A one-dimensional cluster A₂B₂ with contact forces

The real line holds two bosons A of mass 1 and two bosons B of mass 4. H = Σpᵢ²/2mᵢ + Σgᵢⱼδ(xᵢ − xⱼ) over six pairs (ħ = 1), where g(AA) = −4, g(AB) = −2 and g(BB) = 1. Is A₂B₂ stable, and where is the bottom E of its spectrum?

Decimal bounds, including those on the margin of stability, are rounded outwards (lower ones down, upper ones up). Percentages come from the printed bounds.

A pair of reduced mass μ has the cusp exp(−κ|x|), with κ = −μg: κ(AA) = 4 × 1/2 = 2, κ(AB) = 2 × 4/5 = 8/5 and κ(BB) = −1 × 2 = −2. So A₂ is bound at −½ × 2 × 4 = −4 and AB is bound at −½ × 8/5 × 2 = −8/5.

Hall–Post: the internal kinetic energy is the sum of the pairs' relative ones with weights (mᵢ + mⱼ)/10, and each weight divides that pair's energy. Dropping the BB repulsion leaves E ≥ −4/(1/5) − 4 × (8/5)/(1/2) = −164/5 = −32.8000.

Barta: E is at least the least Hψ/ψ of any positive ψ. The product ψ of the six cusps cancels every δ, and decays in each gap at the rate a = Σκ of the pairs spanning it. With vᵢ = −∂ᵢ ln ψ/mᵢ, the four orderings up to reflection have
ordering | a | v | Hψ/ψ = −Σ½mv² | probability
AABB | 26/5, 32/5, 6/5 | −26/5, −6/5, 13/10, 3/10 | −338/25 − 18/25 − 169/50 − 9/50 = −89/5 | 39/295
ABAB | 26/5, 16/5, 6/5 | −26/5, 1/2, 2, 3/10 | −338/25 − 1/2 − 2 − 9/50 = −81/5 | 78/295
ABBA | 26/5, 16/5, 26/5 | −26/5, 1/2, −1/2, 26/5 | −338/25 − 1/2 − 1/2 − 338/25 = −701/25 | 9/295
BAAB | 6/5, 16/5, 6/5 | −3/10, −2, 2, 3/10 | −9/50 − 2 − 2 − 9/50 = −109/25 | 169/295
The least value, in ABBA, proves E ≥ −701/25 = −28.0400. The probabilities go as 1/Πa, halved for ABBA and BAAB with no separate mirror image, and averaging gives E ≤ −2947/295 ≤ −9.9898.

The v need not be a gradient. Squaring ∂ᵢ + mᵢvᵢ proves E ≥ −max Σ½mv² whenever the separation speeds of two neighbours, before and after their exchange, add up to at least −2g: 8 for AA, 4 for AB and −2 for BB. The optimum rounds to this, with v reversed and negated in mirror images.
ordering | v | Σ½mv²
AABB | −4.89, −0.89, 1.22, 0.22 | 15.4257
ABAB | −4.7, −0.39, 1.5, 1.2 | 15.3542
ABBA | −3.8, 0.5, −0.5, 3.8 | 15.44
BAAB | −1.69, −2, 2, 1.69 | 15.4244
In AABB, for instance, AA has 2 × 4 = 8, AB has 2.11 + 1.89 = 4 with ABAB and BB has 2 × (−1) = −2. Hence E ≥ −15.44.

For an upper bound, let the rate in a gap depend freely on the two groups that it separates: a = 4.8 for A–AB₂, 3.7 for B–A₂B, 6.3 for A₂–B₂ and 5.3 for AB–AB.
ordering | probability | v | Σ½mv² | contacts Σga
AABB | 0.2926 | −4.8, −1.5, 0.65, 0.925 | 15.20 | −19.2 − 12.6 + 3.7 = −28.1
ABAB | 0.3478 | −4.8, −0.125, 1.6, 0.925 | 14.54 | −9.6 − 10.6 − 7.4 = −27.6
ABBA | 0.1340 | −4.8, −0.125, 0.125, 4.8 | 23.10 | −9.6 + 5.3 − 9.6 = −13.9
BAAB | 0.2256 | −0.925, −1.6, 1.6, 0.925 | 5.983 | −7.4 − 21.2 − 7.4 = −36
The unrounded entries give E ≤ −13.8532, and sums of 3, 8 and 24 such functions, with identical particles told apart and then symmetrized, give −14.1362, −14.2925 and −14.3398 (1.3 s).

Against E ≤ −14.3398, relative gaps are 129% for Hall–Post, 96% for Barta and 7.4% for the unrounded v, whose bound is −15.4052 (10 ms). Dropping the BB repulsion lowers that to −16.749. Uncertified, the optimum's multipliers (and the trial state) give probability 0.325 (0.356) to ABAB, 0.355 (0.310) to AABB and 0.113 (0.184) to BAAB, the trial state's three likeliest orderings, while ⟨δ⟩ is 2.73 (2.66) for AA, 2.57 (2.44) for AB and 0.68 (1.51) for BB.

The same bound on the fragments gives thresholds of at least −9.6080 for B + A₂B, −4 for A₂ + B₂, at least −3.6942 for A + AB₂ and −16/5 for AB + AB. So A₂B₂ is stable, by at least 4.7318, or about 33% of |E|.